# Onsager's bound, improved by the squares of the random-phase approximation: the out-of-plane π electrons of the cation [CH+]=C=CC with its C3–C4 bond stretched to 1.60 Å

The cation C₄H₅⁺ (SMILES [CH+]=C=CC, with its heavy atoms numbered from the left), with its C3–C4 bond stretched from 1.43 to 1.60 Å. Bond lengths in Å: C1–C2 1.22; C2–C3 1.37. We keep 2 electrons in 3 localized RHF/6-31G orbitals, and freeze the other 26. Filled in the mean field: 1 = π(C1–C2–C3). Empty: 2 = π*(C2–C3), 3 = π*(C1–C2).

H = Σ h_pq E_pq + ½ Σ (pq|rs) (E_pq E_rs − δ_qr E_ps), where E_pq = a†_p↑ a_q↑ + a†_p↓ a_q↓. It is defined by these rounded integrals, in millihartree, with h_pq = h_qp and (pq|rs) = (qp|rs) = (rs|pq). Any others are zero.
h11 = −1116, h22 = −719, h33 = −721, h12 = −57, h13 = 44, h23 = −94
(11|11) = 442, (11|22) = 366, (11|33) = 425, (22|22) = 543, (22|33) = 277, (33|33) = 538
(12|12) = 81, (13|13) = 107, (23|23) = 18
(11|12) = 57, (11|13) = −44, (11|23) = −33, (22|12) = −78, (22|13) = −74, (22|23) = −11, (33|12) = 83, (33|13) = 59, (33|23) = −12
(12|13) = 1, (12|23) = −21, (13|23) = 33

Proved bounds are rounded outwards, the gaps between them come from the printed numbers, and a number after “at most” is rounded up. Means, estimates and other approximate numbers below are rounded one at a time, so a list of them can miss its exact total in the last digit, and one that shows as zero may just be small. The bounds and gains that are used to compare choices come from unrounded coefficients, so a proof with rounded ones can differ from them. Choices that are combined are tuned again together, so their gains do not simply add.

The aim is to bound the lowest energy E of 2 electrons from below, by writing H as nonnegative operators plus a one-electron operator. Write E12 for E_pq with p = 1 and q = 2, n1 = E11, T12 = E12 + E21 and |A|² = A†A.

## The repulsion as a sum of squares

Measure the densities from their mean-field values: δn1 = n1 − 2, δn2 = n2 and δn3 = n3. Let X_pq be δn_p for p = q and T_pq for p < q, and W = ½ Σ (pq|rs) X_pq X_rs, summed over p ≤ q and r ≤ s. Then H − W = Σ h_pq E_pq + J − S. Here J is the mean field's Hartree potential less its Hartree energy, and S = ½ Σ (pr|rq) E_pq is the self-interaction:
J = −884 + 884 n1 + 732 n2 + 850 n3 + 114 T12 − 88 T13 − 66 T23
S = 315 n1 + 321 n2 + 331.5 n3 + 6 T12 − 3 T13 − 11 T23

Completing the square in each X in turn (a Cholesky factorization) writes W as a sum of squares of Hermitian operators, whose weights are all positive: δn1 221, δn2 120, δn3 53, T12 3.6, T13 9.5, T23 0.24. Dropping W, as Onsager did, leaves
H ≥ −884 − 547 n1 − 308 n2 − 202.5 n3 + 51 T12 − 41 T13 − 149 T23
A one-electron operator is least when the lowest eigenvectors of its matrix are filled with two electrons each. Its eigenvalues, rounded down, are −557.9, −411.2 and −88.6, so E ≥ −884 − 2·557.9 = −1999.8. Here and below, weights and slacks are shown rounded, but the weights' signs and the bounds on the eigenvalues were checked in exact arithmetic.

## A trial state

H is small enough to diagonalize numerically, so we use the ground state and its energy to choose a short trial state, allowing up to seven configurations and 26 determinants in all. For an upper bound, mix these configurations, where |0↑↓⟩ means a†_2↑ a†_3↓ acting on the vacuum, and so on:
φ1 = |200⟩
φ2 = |002⟩
φ3 = |020⟩
φ4 = |0↑↓⟩ − |0↓↑⟩
φ5 = |↑0↓⟩ − |↓0↑⟩
The determinant |200⟩ has the energy −2·1116 + 442 = −1790. By the Slater–Condon rules, the lower triangle of ⟨φi|H + 1790|φj⟩ is
φ1: 0
φ2: 107, 886
φ3: 81, 18, 895
φ4: 2, −212, −210, 1290
φ5: 0, 206, −42, 118, 970
Take ψ = 100 φ1 − 13 φ2 − 9 φ3 − 4 φ4 + 3 φ5. Then ⟨ψ|H + 1790|ψ⟩ = −223589 and ⟨ψ|ψ⟩ = 10300, so E ≤ −1790 − 223589/10300 ≤ −1811.7.

## Where the slack is

Dropping W treats every X as if it could stay at zero. But in |200⟩ a transition density T_ia, from an orbital i to an emptier orbital a, has ⟨T_ia²⟩ = n_i − n_a, so the loss should be near ½ Σ (n_i − n_a)(ia|ia) = 81 + 107 = 188. The bounds are in fact about 188.1 apart, of which ⟨W⟩ in ψ is 158.3, and 29.8 is the one-electron operator's mean in ψ above its minimum.

## Squares that nearly vanish on the ground state

The de-excitation E_ia gives zero on the mean-field state, so a square built around it wastes little. With a little T_ia added, w E_ia + c T_ia = (w + c) E_ia + c E_ai has the form of an annihilation operator of the random-phase approximation. For any C = Σ c_pq X_pq and w > 0,
|w E_ia + C|²/w = w E_ai E_ia + ½ (T_ia C + C T_ia) + C²/w + ½ [E_ai − E_ia, C].
The two middle terms come out of W. The commutator is a one-electron operator, by [E_pq, E_rs] = δ_qr E_ps − δ_ps E_rq. The first term has to be paid for by the gap between the two orbitals' levels, which are the coefficients of n_i and n_a in the bound on H above. The operator E_ai E_ia is at most 2, and vanishes if a is empty or i is full, so for any split w = u + v with u, v ≥ 0,
2u (2 − n_i) + 2v n_a − w E_ai E_ia ≥ 0.
Subtracting this from H raises level i by 2u and lowers level a by 2v. For an estimate take C = c T_ia alone. It uses up the term ½ K T_ia² of W, where K = (ia|ia), when c + c²/w = K/2, and its commutator c (n_a − n_i) then gains c for each electron that i has more than a. The levels meet when 2w + 2c reaches their gap Δ, which gives c = KΔ/(2K + 2Δ).

| excitation i → a | K | Δ | c | w | estimated gain |
| --- | --- | --- | --- | --- | --- |
| 1 → 2 | 81 | 239 | 30.2 | 89 | 60 |
| 1 → 3 | 107 | 344.5 | 41 | 131 | 82 |

Excitations that share an orbital have to share its distance from the Fermi level, so begin with the best set that share none, leaving out any that gains under a tenth as much as the largest. That is 1 → 3 alone, for an estimated gain of 82. Once T_ia² is used up, W can stay positive only if its other terms with T_ia go too. So each further X_pq enters C with about (ia|pq)/(1 + 2c/w), less whatever any other squares already take of that coupling. Since all the levels have to fit around one Fermi level, we take w and its split into u and v from a numerical optimization of every coefficient, and then tune them to suit this rule for C.

For 1 → 3 take u = 0 and v = 48:
96 n3 − 48 E31E13 ≥ 0
|48 E13 + C13|²/48 ≥ 0, with C13 = 31.9 T13 − 19 δn1 − 32 δn2 + 25 δn3 + 14 T23
½ [E31 − E13, C13] = −31.9 n1 + 31.9 n3 − 7 T12 − 22 T13

Subtract all these nonnegative operators from H. An exact Cholesky factorization confirms that what remains of W is still a sum of squares. Its terms in the T_ia² are roughly
41 T12² + 0.40 T13²
Dropping it leaves
H ≥ −884 − 515.1 n1 − 308 n2 − 330.4 n3 + 58 T12 − 19 T13 − 149 T23
Its eigenvalues, rounded down, are −533.6, −458.9 and −161.1, so E ≥ −884 − 2·533.6 = −1951.2.

The lower bound is at most 139.5 below the upper bound. Evaluating each nonnegative part in ψ shows where that slack lies.

| part | slack |
| --- | --- |
| the bound on E31E13 | 1.7 |
| the square for 1 → 3 | 24.9 |
| what remains of W | 72.3 |
| the one-electron part | 40.6 |

## What to add next

- A square for another excitation takes its exchange integral out of W, but competes for the same gaps.
- The bound on E_ai E_ia is loose when both electrons have moved from i to a. Squares of pair operators can put that slack to use. A plain square leaves a loss of K − 2c = K²/(K + Δ), which is roughly twice the pair's true correlation energy, so they should win back about half of that.
- Any sum q of the δn is an integer, so q(q + 1) ≥ 0 and q(q − 1) ≥ 0. Subtracting a multiple of the first spends some of W to lower those orbitals' levels, and of the second to raise them, which can leave more room for u and v.
- A leftover term in T_ia lets the one-electron part mix i and a without paying any repulsion. Centring the squares on another density adds that density's potential, which can cancel the term.

With every coefficient optimized numerically, the inequalities used so far would give about −1949.8. The table has a selection of candidates. The last column is how much each candidate would add to that, optimized in the same way (computed, not proved).

| candidate | evidence | gain |
| --- | --- | --- |
| a square for 1 → 2 | what remains of W's T12² term is 65 in ψ, and level 2 is now 207 above level 1 | 54.9 |
| pair squares for 1 → 3 | ½ K²/(K + Δ) ≈ 12.7 | 4.1 |
| a downward shift of levels 1 and 3 | now at −515 and −330 | 1.6 |
| an upward shift of levels 1 and 3 | now at −515 and −330 | 0.0 |
| new centres | T12 has the coefficient 58, and level 2 is now 207 above level 1 | 35.5 |

Go through the best candidates in order of gain, keeping each that still adds enough to those already kept, up to three now and two more in a second and last round. What counts as enough is set afresh in each round, from its best gain and the distance to the upper bound. Take a square for 1 → 2 and new centres, for a bound of about −1868.4.

After that the others would add: pair squares for 1 → 3, 9.5; a downward shift of levels 1 and 3, 3.4; an upward shift of levels 1 and 3, 0.0.

Take pair squares for 1 → 3 as well, for a bound of about −1858.9.

## The improved proof

Start again from Onsager's form of H, with new weights and with operators D in place of the C. The weights are found as before, and the D follow the same rule as the C. With that rule and the rounding, the proof can fall short of the optimized bound.

With the pair operator P_p = a_p↓ a_p↑, the bound on E_ai E_ia still holds after subtracting 2u |P_i†|² + 2v |P_a|². Put in their place 2u |P_i† + t P_a†|² + 2v |P_a + t P_i|², which nearly vanish if −t is near the amplitude for moving the pair from i to a. Since 2 (P_a†P_i + P_i†P_a) = T_ia² − 2 E_ai E_ia + n_a − n_i, 2|P_i|² ≤ n_i and 2|P_a†|² ≤ 2 − n_a, that gives
2u (2 − n_i) + 2v n_a + ½ s (T_ia² + n_a − n_i) + u t² (2 − n_a) + v t² n_i − w E_ai E_ia ≥ 0,
where s = 2 (u + v) t and w = u + v + s. We round u t² and v t² up.

For 1 → 3 take u = 0, v = 48 and s = 29, so that t ≈ 0.30:
−10.1 n1 + 110.5 n3 + 14.5 T13² − 77 E31E13 ≥ 0
|77 E13 + D13|²/77 ≥ 0, with D13 = 28.4 T13 − 25 δn1 − 42 δn2 + 34 δn3 + 0.4 T12 + 19 T23
½ [E31 − E13, D13] = −28.4 n1 + 28.4 n3 − 9.5 T12 − 29.5 T13 + 0.2 T23

For 1 → 2 take u = 0 and v = 36:
72 n2 − 36 E21E12 ≥ 0
|36 E12 + D12|²/36 ≥ 0, with D12 = 24.1 T12 + 24 δn1 − 33 δn2 + 35 δn3 + 0.2 T13 − 9 T23
½ [E21 − E12, D12] = −24.1 n1 + 24.1 n2 + 28.5 T12 + 4.5 T13 + 0.1 T23

To recentre, replace each X by X − x in the D and in what remains of W, and each E_ia in its square by E_ia − x_ia/2. These squares stay nonnegative, and the commutators don't change. The x are tuned numerically along with the weights, and x_ia tends to have the opposite sign to the leftover coefficient of T_ia:
−0.28 for δn1, 0.16 for δn2, 0.12 for δn3, −0.06 for T12, −0.02 for T13, 0.28 for T23
The old squares minus the new ones is linear in the X, and joins the one-electron part. It is Σ (pq|rs) x_pq (X_rs − ½ x_rs) + ½ Σ (w − 2s) x_ia (T_ia − ½ x_ia). That comes to
45.4429 − 25.98 n1 + 20.72 n2 − 19.64 n3 − 30.32 T12 + 14.41 T13 + 11.68 T23

Subtract all these nonnegative operators from H. An exact Cholesky factorization confirms that what remains of W is still a sum of squares. Its terms in the T_ia² are roughly
0.26 T12² + 0.12 T13²
Dropping it leaves
H ≥ −838.5571 − 510.38 n1 − 383.38 n2 − 361.04 n3 + 1.68 T12 − 1.59 T13 − 137.62 T23
Its eigenvalues, rounded down, are −510.6, −510.2 and −234.2, so E ≥ −838.5571 − 2·510.6 = −1859.7571.

The lower bound is at most 48.1 below the upper bound. Evaluating each nonnegative part in ψ shows where that slack lies.

| part | slack |
| --- | --- |
| the bound on E31E13 | 3.0 |
| the square for 1 → 3 | 10.3 |
| the bound on E21E12 | 0.7 |
| the square for 1 → 2 | 26.7 |
| what remains of W | 3.8 |
| the one-electron part | 3.6 |

## Result

So, rounding outwards, −1859.8 ≤ E ≤ −1811.7 is proved for this Hamiltonian. The window is 48.1 millihartree wide, against the 21.7 by which the upper bound lies below the mean-field determinant. Diagonalizing in floating point gives E ≈ −1812.0, which isn't part of the proof.

# The same method for 8 electrons in 5 orbitals of carbon suboxide with its C4–O5 bond stretched to 1.35 Å

Carbon suboxide (C₃O₂, SMILES O=C=C=C=O, with its heavy atoms numbered from the left), with its C4–O5 bond stretched from 1.16 to 1.35 Å. It lies along z. We keep 8 electrons in 5 localized RHF/6-31G* orbitals, and freeze the other 26. Filled in the mean field: 1 = s(O5), 2 = σ(C4–O5), 3 = πx(C4–O5), 4 = πy(C4–O5). Empty: 5 = σ*(C4–O5). The exchange integrals (pq|pq) listed below are rounded up, to keep the repulsion positive.

H = Σ h_pq E_pq + ½ Σ (pq|rs) (E_pq E_rs − δ_qr E_ps), where E_pq = a†_p↑ a_q↑ + a†_p↓ a_q↓. It is defined by these rounded integrals, in units of 5 millihartree, with h_pq = h_qp and (pq|rs) = (qp|rs) = (rs|pq). Any others are zero.
h11 = −1069, h22 = −1052, h33 = −944, h44 = −944, h55 = −831, h12 = −86, h15 = 20, h25 = 171
(11|11) = 172, (11|22) = 108, (11|33) = 133, (11|44) = 133, (11|55) = 116, (22|22) = 164, (22|33) = 121, (22|44) = 121, (22|55) = 147, (33|33) = 131, (33|44) = 120, (33|55) = 119, (44|44) = 131, (44|55) = 119, (55|55) = 144
(12|12) = 5, (13|13) = 21, (14|14) = 21, (15|15) = 11, (23|23) = 12, (24|24) = 12, (25|25) = 38, (34|34) = 6, (35|35) = 7, (45|45) = 7
(11|15) = 13, (11|25) = −34, (22|12) = 8, (22|15) = −16, (22|25) = −12, (33|12) = 7, (33|15) = −4, (33|25) = −26, (44|12) = 7, (44|15) = −4, (44|25) = −26, (55|12) = 5, (55|15) = −11, (55|25) = −14
(12|15) = −5, (12|25) = −7, (13|23) = 8, (13|35) = −4, (14|24) = 8, (14|45) = −4, (15|25) = −2, (23|35) = −4, (24|45) = −4

The aim is to bound the lowest energy E of 8 electrons from below, by writing H as nonnegative operators plus a one-electron operator.

## The repulsion as a sum of squares

Measure the densities from their mean-field values: δn1 = n1 − 2, δn2 = n2 − 2, δn3 = n3 − 2, δn4 = n4 − 2 and δn5 = n5. Then H − W = Σ h_pq E_pq + J − S.
J = −4140 + 1092 n1 + 1028 n2 + 1010 n3 + 1010 n4 + 1002 n5 + 44 T12 − 22 T15 − 196 T25
S = 115 n1 + 115.5 n2 + 88.5 n3 + 88.5 n4 + 103.5 n5 + 11 T12 − 6.5 T15 − 19.5 T25

Completing the square in each X in turn (a Cholesky factorization) writes W as a sum of squares of Hermitian operators, whose weights are all positive: δn1 86, δn2 48, δn3 6.8, δn4 6.5, δn5 4.3, T12 1.1, T13 11, T14 11, T15 0.41, T23 4.5, T24 4.5, T25 5.8, T34 3.0, T35 2.8, T45 2.8. Dropping W, as Onsager did, leaves
H ≥ −4140 − 92 n1 − 139.5 n2 − 22.5 n3 − 22.5 n4 + 67.5 n5 − 53 T12 + 4.5 T15 − 5.5 T25
Its eigenvalues, rounded down, are −173.85, −58.04, −22.5, −22.5 and 67.88, so E ≥ −4140 − 2·173.85 − 2·58.04 − 2·22.5 − 2·22.5 = −4693.78.

## A trial state

H is small enough to diagonalize numerically, so we use the ground state and its energy to choose a short trial state, allowing up to seven configurations and 26 determinants in all. For an upper bound, mix these configurations, where |↑↓222⟩ means a†_1↑ a†_2↓ a†_3↑ a†_3↓ a†_4↑ a†_4↓ a†_5↑ a†_5↓ acting on the vacuum, and so on:
φ1 = |22220⟩
φ2 = |20222⟩
φ3 = |22202⟩ + |22022⟩
φ4 = |↑↓222⟩ − |↓↑222⟩
φ5 = |02222⟩
The determinant |22220⟩ has the energy −2·1069 − 2·1052 − 2·944 − 2·944 + 172 + 164 + 131 + 131 + 4·108 + 4·133 + 4·133 + 4·121 + 4·121 + 4·120 − 2·5 − 2·21 − 2·21 − 2·12 − 2·12 − 2·6 = −4630. By the Slater–Condon rules, the lower triangle of ⟨φi|H + 4630|φj⟩ is
φ1: 0
φ2: 38, 446
φ3: 14, 24, 486
φ4: 4, −124, −32, 818
φ5: 11, 5, 42, −108, 482
Take ψ = 100 φ1 − 9 φ2 − 2 φ3 − 2 φ4 − 2 φ5. Then ⟨ψ|H + 4630|ψ⟩ = −40934 and ⟨ψ|ψ⟩ = 10101, so E ≤ −4630 − 40934/10101 ≤ −4634.05.

## Where the slack is

Dropping W treats every X as if it could stay at zero. But in |22220⟩ a transition density T_ia, from an orbital i to an emptier orbital a, has ⟨T_ia²⟩ = n_i − n_a, so the loss should be near ½ Σ (n_i − n_a)(ia|ia) = 11 + 38 + 7 + 7 = 63. The bounds are in fact about 59.73 apart, of which ⟨W⟩ in ψ is 55.53, and 4.20 is the one-electron operator's mean in ψ above its minimum.

## Squares that nearly vanish on the ground state

| excitation i → a | K | Δ | c | w | estimated gain |
| --- | --- | --- | --- | --- | --- |
| 1 → 5 | 11 | 159.5 | 5.15 | 74.6 | 10.3 |
| 2 → 5 | 38 | 207 | 16.053 | 87.4 | 32.1 |
| 3 → 5 | 7 | 90 | 3.25 | 41.8 | 6.5 |
| 4 → 5 | 7 | 90 | 3.25 | 41.8 | 6.5 |

Excitations that share an orbital have to share its distance from the Fermi level, so begin with the best set that share none, leaving out any that gains under a tenth as much as the largest. That is 2 → 5 alone, for an estimated gain of 32.1. Once T_ia² is used up, W can stay positive only if its other terms with T_ia go too. So each further X_pq enters C with about (ia|pq)/(1 + 2c/w), less whatever any other squares already take of that coupling.

For 2 → 5 take u = 52 and v = 0:
208 − 104 n2 − 52 E52E25 ≥ 0
|52 E25 + C25|²/52 ≥ 0, with C25 = 14.78 T25 − 21.7 δn1 − 7.6 δn2 − 16.6 δn3 − 16.6 δn4 − 8.9 δn5 − 4.5 T12 − 1.3 T15
½ [E52 − E25, C25] = −14.78 n2 + 14.78 n5 + 0.65 T12 − 2.25 T15 + 0.65 T25

Subtract all these nonnegative operators from H. An exact Cholesky factorization confirms that what remains of W is still a sum of squares. Its terms in the T_ia² are roughly
5.5 T15² + 0.019 T25² + 3.5 T35² + 3.5 T45²
Dropping it leaves
H ≥ −4348 − 92 n1 − 20.72 n2 − 22.5 n3 − 22.5 n4 + 52.72 n5 − 53.65 T12 + 6.75 T15 − 6.15 T25
Its eigenvalues, rounded down, are −120.83, −22.5, −22.5, 6.44 and 54.37, so E ≥ −4348 − 2·120.83 − 2·22.5 − 2·22.5 + 2·6.44 = −4666.78.

The lower bound is at most 32.73 below the upper bound.

| part | slack |
| --- | --- |
| the bound on E52E25 | 0.88 |
| the square for 2 → 5 | 2.92 |
| what remains of W | 24.47 |
| the one-electron part | 4.46 |

## What to add next

With every coefficient optimized numerically, the inequalities used so far would give about −4666.53. The table has a selection of candidates. The last column is how much each candidate would add to that, optimized in the same way (computed, not proved).

| candidate | evidence | gain |
| --- | --- | --- |
| a square for 1 → 5 | what remains of W's T15² term is 10.4 in ψ, and level 5 is now 144.7 above level 1 | 12.98 |
| a square for 3 → 5 | what remains of W's T35² term is 6.7 in ψ, and level 5 is now 75.2 above level 3 | 6.69 |
| a square for 4 → 5 | what remains of W's T45² term is 6.7 in ψ, and level 5 is now 75.2 above level 4 | 6.69 |
| pair squares for 2 → 5 | ½ K²/(K + Δ) ≈ 2.95 | 2.89 |
| a downward shift of levels 2 and 5 | now at −20.7 and 52.7 | 0.00 |
| an upward shift of levels 2 and 5 | now at −20.7 and 52.7 | 0.15 |
| new centres | T25 has the coefficient −6.2, and level 5 is now 73.4 above level 2 | 4.23 |

Take a square for 1 → 5, a square for 3 → 5 and a square for 4 → 5, for a bound of about −4640.60.

After that the others would add: pair squares for 2 → 5, 2.77; a downward shift of levels 2 and 5, 0.00; an upward shift of levels 2 and 5, 0.38; new centres, 0.26.

Take pair squares for 2 → 5 as well, for a bound of about −4637.83.

## The improved proof

Start again from Onsager's form of H, with new weights and with operators D in place of the C.

For 2 → 5 take u = 51, v = 0 and s = 13, so that t ≈ 0.13:
205.66 − 108.5 n2 + 5.67 n5 + 6.5 T25² − 64 E52E25 ≥ 0
|64 E25 + D25|²/64 ≥ 0, with D25 = 10.7 T25 − 25.3 δn1 − 9.3 δn2 − 19.6 δn3 − 19.6 δn4 − 10.7 δn5 − 5.3 T12 − 1.01 T15
½ [E52 − E25, D25] = −10.7 n2 + 10.7 n5 + 0.505 T12 − 2.65 T15 + 0.7 T25

For 1 → 5 take u = 32 and v = 0:
128 − 64 n1 − 32 E51E15 ≥ 0
|32 E15 + D15|²/32 ≥ 0, with D15 = 4.77 T15 + 9.4 δn1 − 12.5 δn2 − 3.6 δn3 − 3.6 δn4 − 8.7 δn5 − 4 T12 − 0.5 T25
½ [E51 − E15, D15] = −4.77 n1 + 4.77 n5 + 0.25 T12 + 9.05 T15 − 2 T25

For 3 → 5 take u = 29 and v = 0:
116 − 58 n3 − 29 E53E35 ≥ 0
|29 E35 + D35|²/29 ≥ 0, with D35 = 3.15 T35 − 3.3 T13 − 3.3 T23
½ [E53 − E35, D35] = −3.15 n3 + 3.15 n5 − 1.65 T15 − 1.65 T25

For 4 → 5 take u = 29 and v = 0:
116 − 58 n4 − 29 E54E45 ≥ 0
|29 E45 + D45|²/29 ≥ 0, with D45 = 3.15 T45 − 3.3 T14 − 3.3 T24
½ [E54 − E45, D45] = −3.15 n4 + 3.15 n5 − 1.65 T15 − 1.65 T25

Subtract all these nonnegative operators from H. An exact Cholesky factorization confirms that what remains of W is still a sum of squares. Its terms in the T_ia² are roughly
0.0030 T15² + 0.0033 T25² + 0.0078 T35² + 0.0078 T45²
Dropping it leaves
H ≥ −4705.66 − 23.23 n1 − 20.3 n2 + 38.65 n3 + 38.65 n4 + 40.06 n5 − 53.755 T12 + 1.4 T15 − 0.9 T25
Its eigenvalues, rounded down, are −75.55, 31.69, 38.65, 38.65 and 40.37, so E ≥ −4705.66 − 2·75.55 + 2·31.69 + 2·38.65 + 2·38.65 = −4638.78.

The lower bound is at most 4.73 below the upper bound.

| part | slack |
| --- | --- |
| the bound on E52E25 | 0.19 |
| the square for 2 → 5 | 0.50 |
| the bound on E51E15 | 0.05 |
| the square for 1 → 5 | 1.07 |
| the bound on E53E35 | 0.02 |
| the square for 3 → 5 | 0.44 |
| the bound on E54E45 | 0.02 |
| the square for 4 → 5 | 0.44 |
| what remains of W | 0.69 |
| the one-electron part | 1.31 |

## Result

So −4638.78 ≤ E ≤ −4634.05 is proved for this Hamiltonian. The window is 4.73 wide (about 24 millihartree), against the 4.05 by which the upper bound lies below the mean-field determinant. Diagonalizing in floating point gives E ≈ −4634.07, which isn't part of the proof.